LiBe⁶⁺ at a bond length of 1.5: a lower bound from the local energy, built term by term

An electron moves around two fixed nuclei on the z axis: A, of charge 4, at z = −0.75, and B, of charge 3, at z = 0.75. Its distances are a from A and b from B. E is the ground-state energy. In atomic units, without the constant Coulomb energy between A and B,
  H = −∇²/2 + V, with V = −4/a − 3/b.
A large variational calculation gives E ≈ −10.02255 (computed), and the continuum starts at 0. The task is to prove a lower bound without a basis set.

Use the prolate spheroidal coordinates λ = 2(a + b)/3 and μ = 2(a − b)/3, and let p = λ² − μ², so that λ ≥ 1, −1 ≤ μ ≤ 1 and V = 4μ/(3p) − 28λ/(3p). The lowest state is unique and has no nodes, so it is a function of λ and μ. With Δ = ∇²,
  |∇λ|² = 16(λ² − 1)/(9p), |∇μ|² = 16(1 − μ²)/(9p), ∇λ·∇μ = 0, Δλ = 32λ/(9p), Δμ = −32μ/(9p).

The local energy of φ = exp(−S) is
  W = Hφ/φ = V + ΔS/2 − |∇S|²/2.
For any state ψ of this form, integration by parts gives ⟨ψ|H − W|ψ⟩ = ∫|∇ψ − ψ∇φ/φ|²/2 ≥ 0, so E ≥ inf W (Barta's inequality). Here S must be finite inside the region. It may have cusps, but no kink across a surface, which would add a delta function to W. W is concave in the coefficients of S, so optimizing them is a convex problem with one constraint for each configuration, and only a few constraints are active. Adding a multiple of f to S changes W at the rate Δf/2 − ∇S·∇f. It can raise the best bound by at most its coefficient times the sum of these rates, weighted by the active constraints' Lagrange multipliers. Limits are for ε → 0⁺. Where W diverges, the constraint is that its leading coefficient is not negative, and the rates are those of that coefficient. The rates use the printed coefficients. Multipliers and optimized values are only computed. The multipliers add up to 1, apart from those where W diverges, and negligible ones are left out. “Proved” means that W ≥ the bound, with its denominators cleared, was verified rigorously for all configurations by Bernstein subdivision. Proved bounds are rounded down, and the gaps and their percentages come from the bounds and E as printed.

Start with S = αλ + βμ, for which
  W = −8α²(λ² − 1)/(9p) − 8β²(1 − μ²)/(9p) + 4(4α − 21)λ/(9p) + 4(3 − 4β)μ/(9p).
With β = 0.75 and α = 5.3, E ≥ −25 is proved, which leaves a gap of 15 to the computed E.
At the optimum, the active constraints are:
  (1) λ = 1.5, μ = 1 (on the axis, 0.38 from B): W = −8α²/9 + 32α/15 − 64β/45 − 152/15, multiplier 1
  (2) λ = 1, μ = ε − 1 (at A): εW → 8α/9 + 8β/9 − 16/3, multiplier 4.8
  (3) λ = 1 + ε, μ = 1 (at B): εW → 8α/9 − 8β/9 − 4, multiplier 3.2
Constraint (1) lies on μ = 1, where
  W = −8α²/9 + 4(3 − 4β)/(9(λ² − 1)) + 4(4α − 21)λ/(9(λ² − 1)).

Each new term comes from a scan of simple ones, with constants sized from the variational wave function. Every candidate in turn is added, with all the coefficients roughly optimized, and one is picked by how much of the gap it closes, with a penalty for a long Δf. The other candidates shown are sampled afterwards, favouring those that gain, but leaving out any that beat it or nearly tie. Pairs of the candidates shown are tried too, though some may be skipped. A pair is kept only if it looks clearly better than those tried that include the term picked and have no tiny coefficient. The search also tries dropping a term that it added earlier, or changing any constant in it. These tries are reported only when they are adopted.

Round 1. About 35 candidates are tried for a term γf, including these:
  f = μ⁵, Δf = 160(2μ³ − 3μ⁵)/(9p).
  f = ln(0.2 + μ²), Δf = (32(1 − 3μ²)/(0.2 + μ²) + 64(μ⁴ − μ²)/(0.2 + μ²)²)/(9p).
  f = ln(2 + λ + μ), Δf = (32(λ − μ)/(2 + λ + μ) + 16(μ² − λ²)/(2 + λ + μ)²)/(9p).
  f = ln(2 + μ²), Δf = (32(1 − 3μ²)/(2 + μ²) + 64(μ⁴ − μ²)/(2 + μ²)²)/(9p).
With all the coefficients optimized again:
  f | rates at (1), (2), (3) | weighted sum | best γ | bound
  μ⁵ | −7.11, 4.44, −4.44 | −0.006 | no gain (meaning under about 1% of what is left to gain)
  ln(0.2 + μ²) | −2.4, −1.5, −1.5 | −14 | −0.99 | −12.9
  ln(2 + λ + μ) | −2.0, 0.89, 0 | 2.3 | no gain
  ln(2 + μ²) | −0.95, −0.59, −0.59 | −5.7 | −3.2 | −10.4
Keep ln(2 + μ²), so that S = αλ + βμ + γ ln(2 + μ²).
With γ = −3.2, β = 0.76 and α = 3.15, E ≥ −10.43 is proved, which leaves a gap of 0.41.
At the optimum, the active constraints are:
  (1) λ = 1.171, μ = −0.84 (0.25 from A): multiplier 0.98
  (2) λ = 1.16, μ = 1 (on the axis, 0.12 from B): multiplier 0.02

Round 2. About 35 candidates are tried for a term δf, including these:
  f = 1/(2 + μ), Δf = (32μ/(2 + μ)² + 32(1 − μ²)/(2 + μ)³)/(9p).
  f = ln(0.2 + μ²).
  f = μ³, Δf = 32(μ − 2μ³)/(3p).
  f = ln(5 + λ²), Δf = (32(3λ² − 1)/(5 + λ²) + 64(λ² − λ⁴)/(5 + λ²)²)/(9p).
With all the coefficients optimized again:
  f | rates at (1), (2) | weighted sum | best δ | bound
  1/(2 + μ) | 0.44, 0.57 | 0.44 | 0.30 | −10.34
  ln(0.2 + μ²) | −0.64, −8.6 | −0.80 | −0.32 | −10.21
  μ³ | −1.8, −15 | −2.1 | −0.096 | −10.29
  ln(5 + λ²) | 0.090, 0.30 | 0.094 | 0.64 | −10.36
Keep ln(0.2 + μ²), so that S = αλ + βμ + γ ln(2 + μ²) + δ ln(0.2 + μ²).
With δ = −0.3, γ = −2.51, β = 0.746 and α = 3.1, E ≥ −10.214 is proved, which leaves a gap of 0.19.
At the optimum, the active constraints are:
  (1) λ = 1.174, μ = −0.64 (0.40 from A): multiplier 0.713
  (2) λ = 1.174, μ = −1 (on the axis, 0.13 from A): multiplier 0.28
  (3) λ = 1.17, μ = 1 (on the axis, 0.13 from B): multiplier 0.007
Constraint (2) lies on μ = −1, where
  W = −8α²/9 + 4(12β − 8γ − 20δ − 9)/(27(λ² − 1)) + 4(4α − 21)λ/(9(λ² − 1)).

Round 3. About 30 candidates are tried for a term ηf, including these:
  f = μ²/λ, Δf = 32(1/λ − μ²/λ³ − 3μ²/λ)/(9p).
  f = μ⁶, Δf = 32(5μ⁴ − 7μ⁶)/(3p).
  f = ln(1.3 + μ), Δf = (16(μ² − 1)/(1.3 + μ)² − 32μ/(1.3 + μ))/(9p).
  f = ln(λ), Δf = 16(1/λ² + 1)/(9p).
  f = μ⁵.
  f = ln(2 + λ + μ).
With all the coefficients optimized again:
  f | rates at (1), (2), (3) | weighted sum | best η | bound
  μ²/λ | 3.0, −6.9, −7.2 | 0.16 | no gain
  μ⁶ | 3.9, −28, −29 | −5.3 | −0.0078 | −10.170
  ln(1.3 + μ) | −3.9, 16, −2.1 | 1.7 | 0.026 | −10.173
  ln(λ) | −0.25, −0.64, −0.54 | −0.36 | −0.17 | −10.150
  μ⁵ | −4.3, 23, −24 | 3.2 | 0.011 | −10.176
  ln(2 + λ + μ) | −0.832, 1.98, −1.18 | −0.047 | −0.15 | −10.201
Keep ln(λ), so that S = αλ + βμ + γ ln(2 + μ²) + δ ln(0.2 + μ²) + η ln(λ).
With η = −0.16, δ = −0.3, γ = −2.5, β = 0.744 and α = 3.25, E ≥ −10.153 is proved, which leaves a gap of 0.13.
At the optimum, the active constraints are:
  (1) λ = 1.309, μ = −0.64 (0.50 from A): multiplier 0.39
  (2) λ = 1.3, μ = −1 (on the axis, 0.23 from A): multiplier 0.34
  (3) λ = 1, μ = −0.64 (between A and B, 0.27 from A): multiplier 0.27
  (4) λ = 1, μ = ε − 1 (at A): εW → 8α/9 + 8β/9 − 16γ/27 − 40δ/27 + 8η/9 − 16/3, multiplier 0.47
  (5) λ = 1 + ε, μ = 1 (at B): εW → 8α/9 − 8β/9 − 16γ/27 − 40δ/27 + 8η/9 − 4, multiplier 0.036
Constraint (3) lies on λ = 1, where
  W = 4(4α + 4η − 21)/(9(1 − μ²)) + 4(3 − 4β)μ/(9(1 − μ²)) − 32δμ²/(9(1 − μ²)(0.2 + μ²)) − 32γμ²/(9(1 − μ²)(2 + μ²)) + 16δ/(9(0.2 + μ²)) − 32δμ²/(9(0.2 + μ²)²) + 16γ/(9(2 + μ²)) − 32γμ²/(9(2 + μ²)²) − 8(β + 2δμ/(0.2 + μ²) + 2γμ/(2 + μ²))²/9.

Round 4. About 25 candidates are tried for a term ζf, including these:
  f = μ⁶.
  f = μ⁴, Δf = 64(3μ² − 5μ⁴)/(9p).
  f = ln(2 + λ − μ), Δf = (32(λ + μ)/(2 + λ − μ) + 16(μ² − λ²)/(2 + λ − μ)²)/(9p).
  f = μ³.
  f = λμ², Δf = 32(λ − 2λμ²)/(9p).
  f = ln(2 + λ + μ).
With all the coefficients optimized again:
  f | rates at (1), (2), (3), (4), (5) | weighted sum | best ζ | bound
  μ⁶ | 2.9, −15, 6.3, −5.3, −5.3 | −4.9 | −0.0076 | −10.113
  μ⁴ | 3.3, −10, 7.4, −3.6, −3.6 | −1.9 | −0.019 | −10.117
  ln(2 + λ − μ) | −0.046, −1.2, 1.6, 0, 0.89 | 0.038 | no gain
  μ³ | −3.1, 7.7, −6.9, 2.7, −2.7 | 0.72 | 0.035 | −10.130
  λμ² | 2.7, −8.9, 6.7, −0.89, −0.89 | −0.61 | no gain
  ln(2 + λ + μ) | −1.08, −0.00849, −0.102, 0.889, 0 | −0.034 | no gain
Keep μ⁶, so that S = αλ + βμ + γ ln(2 + μ²) + δ ln(0.2 + μ²) + η ln(λ) + ζμ⁶.
With ζ = −0.008, η = −0.17, δ = −0.348, γ = −2.32, β = 0.745 and α = 3.252, E ≥ −10.115 is proved, which leaves a gap of 0.092.

In all, S = 3.252λ + 0.745μ − 2.32 ln(2 + μ²) − 0.348 ln(0.2 + μ²) − 0.17 ln(λ) − 0.008μ⁶
gives E ≥ −10.115. The gap is 0.62% of the first one, and 0.92% of the binding energy. Optimized, all the terms give −10.113, and leaving out one that was added earlier would give:
  without ln(2 + μ²): −10.91
  without ln(0.2 + μ²): −10.31
  without ln(λ): −10.170